Local energies of the spin-(1, ½) XXZ chain with single-ion anisotropy and rhombic anisotropy

Each cell n ∈ ℤ has spins aₙ and bₙ of lengths 1 and ½ (ħ = 1), and

H = Σₙ [aˣₙbˣₙ + aʸₙbʸₙ + bˣₙaˣₙ₊₁ + bʸₙaʸₙ₊₁ + 2 (aᶻₙbᶻₙ + bᶻₙaᶻₙ₊₁) + (aᶻₙ)² − 0.1 [(aˣₙ)² − (aʸₙ)²]].

Bound the ground-state energy per cell, e, by Barta's inequality with Jastrow functions.

Bounds are rounded outwards (lower ones down, upper ones and ⟨H⟩ up), but values after ≈ are rounded to the nearest. Gaps come from the printed bounds.

Turning every aₙ by π about z leaves no positive off-diagonal element. The ground state is then nonnegative, so for any ψ > 0, e is an average of the local energy Hψ/ψ per cell over configurations, and at least its minimum. For spins of length s and z component m, put ψ = φ Π √binomial(2s, s + m). A step from m to m ± 1 then contributes s ∓ m in place of a square root. A pattern lists the sites in the order a₁, b₁, a₂, … and repeats. In patterns, +, 0 and − are m = 1, 0 and −1.

For φ = 1 the local energy is 2.9 on +↑, −3.1 on +↓, −1 on 0↑, −0.1 on +↑+↓ and −2.05 on +↓0↓, and a search of all patterns finds nothing lower than −3.1.

For φ = Πₙ u^((aᶻₙ)²), lowering aᶻₙ and raising bᶻₙ multiplies φ by u^(−2aᶻₙ + 1); lowering bᶻₙ and raising aᶻₙ₊₁, by u^(2aᶻₙ₊₁ + 1); lowering aᶻₙ twice, by 1 (with the values before the move).

pattern | local energy | at u = 2
+↑ | 2.9 | 2.9000
+↓ | −1.1 − 2u⁻¹ | −2.1000
0↑ | −u | −2.0000
+↑+↓ | 0.9 − u⁻¹ | 0.4000
+↓0↓ | −0.55 − u⁻¹ − 0.5u | −2.0500

Each piece of the local energy depends on at most two consecutive spins, so a configuration is a path through overlapping words, and the lowest is a cycle. The table shows a few, including the lowest from a search of them all, the pattern +↓, so e ≥ −2.1.

For φ = Πₙ u^((aᶻₙ)²) v^(2 (aᶻₙbᶻₙ + bᶻₙaᶻₙ₊₁)), lowering aᶻₙ and raising bᶻₙ multiplies φ by u^(−2aᶻₙ + 1) v^(−2bᶻₙ₋₁ + 2aᶻₙ + 2aᶻₙ₊₁ − 1); lowering bᶻₙ and raising aᶻₙ₊₁, by u^(2aᶻₙ₊₁ + 1) v^(−2aᶻₙ − 2aᶻₙ₊₁ + 2bᶻₙ₊₁ − 1); lowering aᶻₙ twice, by v^(−4bᶻₙ₋₁ − 4bᶻₙ).

pattern | local energy | at u = 5/6, v = 5/7
+↑ | 3 − 0.1v⁻⁴ | 2.6158
+↓ | −1 − 2u⁻¹v⁴ − 0.1v⁴ | −1.6508
0↑ | −u | −0.8333
+↑+↓ | 0.9 − u⁻¹v² | 0.2878
+↑−↓ | 0.9 − u⁻¹v⁻² | −1.4520
0↑0↓ | −uv⁻² | −1.6333

With words of four spins, the search finds no cycle below the pattern +↓, so e ≥ −1.6508.

For φ = Πₙ u^((aᶻₙ)²) v^(2 (aᶻₙbᶻₙ + bᶻₙaᶻₙ₊₁)) w^(aᶻₙaᶻₙ₊₁) t^(2 bᶻₙbᶻₙ₊₁), lowering aᶻₙ and raising bᶻₙ multiplies φ by u^(−2aᶻₙ + 1) v^(−2bᶻₙ₋₁ + 2aᶻₙ + 2aᶻₙ₊₁ − 1) w^(−aᶻₙ₋₁ − aᶻₙ₊₁) t^(2bᶻₙ₋₁ + 2bᶻₙ₊₁); lowering bᶻₙ and raising aᶻₙ₊₁, by u^(2aᶻₙ₊₁ + 1) v^(−2aᶻₙ − 2aᶻₙ₊₁ + 2bᶻₙ₊₁ − 1) w^(aᶻₙ + aᶻₙ₊₂) t^(−2bᶻₙ₋₁ − 2bᶻₙ₊₁); lowering aᶻₙ twice, by v^(−4bᶻₙ₋₁ − 4bᶻₙ) w^(−2aᶻₙ₋₁ − 2aᶻₙ₊₁).

pattern | local energy | at u = 10/11, v = 2/3, w = 11/10, t = 6/7
+↑ | 3 − 0.1v⁻⁴w⁻⁴ | 2.6542
+↓ | −1 − 2u⁻¹v⁴w⁻²t⁻² − 0.1v⁴w⁻⁴ | −1.5023
0↑ | −ut⁻² | −1.2374
+↑+↓ | 1 − u⁻¹v²w⁻²t² − 0.1w⁻⁴ | 0.6349
0↑0↓ | −uv⁻²t² | −1.5028
+↑0↓+↓0↑ | 0.5 − 0.5u⁻¹v² − 0.025(v⁻⁴ + v⁴) − 0.25(uv⁻⁴w² + uw⁻²) | −1.4560
+↑−↑+↓−↓ | 1 − 0.5(u⁻¹v⁻²w² + u⁻¹w²) − 0.025(v⁻⁴w⁴ + v⁴w⁴) − 0.05w⁴ | −1.4286
0↑−↑0↓0↓ | −0.25 − 0.5u⁻¹v² − 0.025v⁴ − 0.25(uv⁻²w + uw⁻¹ + u) | −1.4958

With words of six spins, the search finds no cycle below the pattern 0↑0↓, so e ≥ −810/539 ≈ −1.5028.

A matrix-product state of bond dimension 32 gives e ≤ −1.339. Each row below optimizes one factor for every product of z components of its type and of even degree. Distances count places in the order above. The factors printed above were simplified, so a row of the same type can do better. A gap is the distance to −1.339 as a fraction of that bound's depth below the infinite-temperature energy of 2/3.

products | factors | e ≥ | gap | some lowest patterns | ⟨H⟩ in ψ | time
one site | 1 | −2.068 | 36% | 0↓, −↑ | −0.054 | 0.01 s
pairs, distance ≤ 1 | 3 | −1.630 | 15% | −↑, +↑−↓, +↓−↑ | −1.217 | 0.01 s
pairs, distance ≤ 2 | 5 | −1.495 | 7.8% | −↑, 0↑0↓, +↑0↓+↓0↑ | −1.232 | 0.01 s
pairs, distance ≤ 3 | 7 | −1.480 | 7.0% | +↓, −↑, 0↑0↓ | −1.284 | 0.03 s
pairs, distance ≤ 4 | 9 | −1.450 | 5.5% | +↓, −↑, 0↑0↓ | −1.300 | 0.1 s
degree ≤ 4, distance ≤ 2 | 9 | −1.445 | 5.3% | +↓, −↑, 0↑0↓ | −1.293 | 0.04 s
degree ≤ 4, distance ≤ 3 | 19 | −1.398 | 2.9% | +↓, −↑, 0↑0↓ | −1.312 | 0.2 s

So local energies and that state give −1.398 ≤ e ≤ −1.339. The lower bound comes from the optimized factors of the row “degree ≤ 4, distance ≤ 3”, by a separate certificate that is not printed. For comparison, locally translation-invariant density matrices on six spins give e ≥ −1.353 (0.2 s), a gap of 0.014, which is 4.2 times narrower than the 0.059 of local energies. Altogether, with those density matrices, −1.353 ≤ e ≤ −1.339.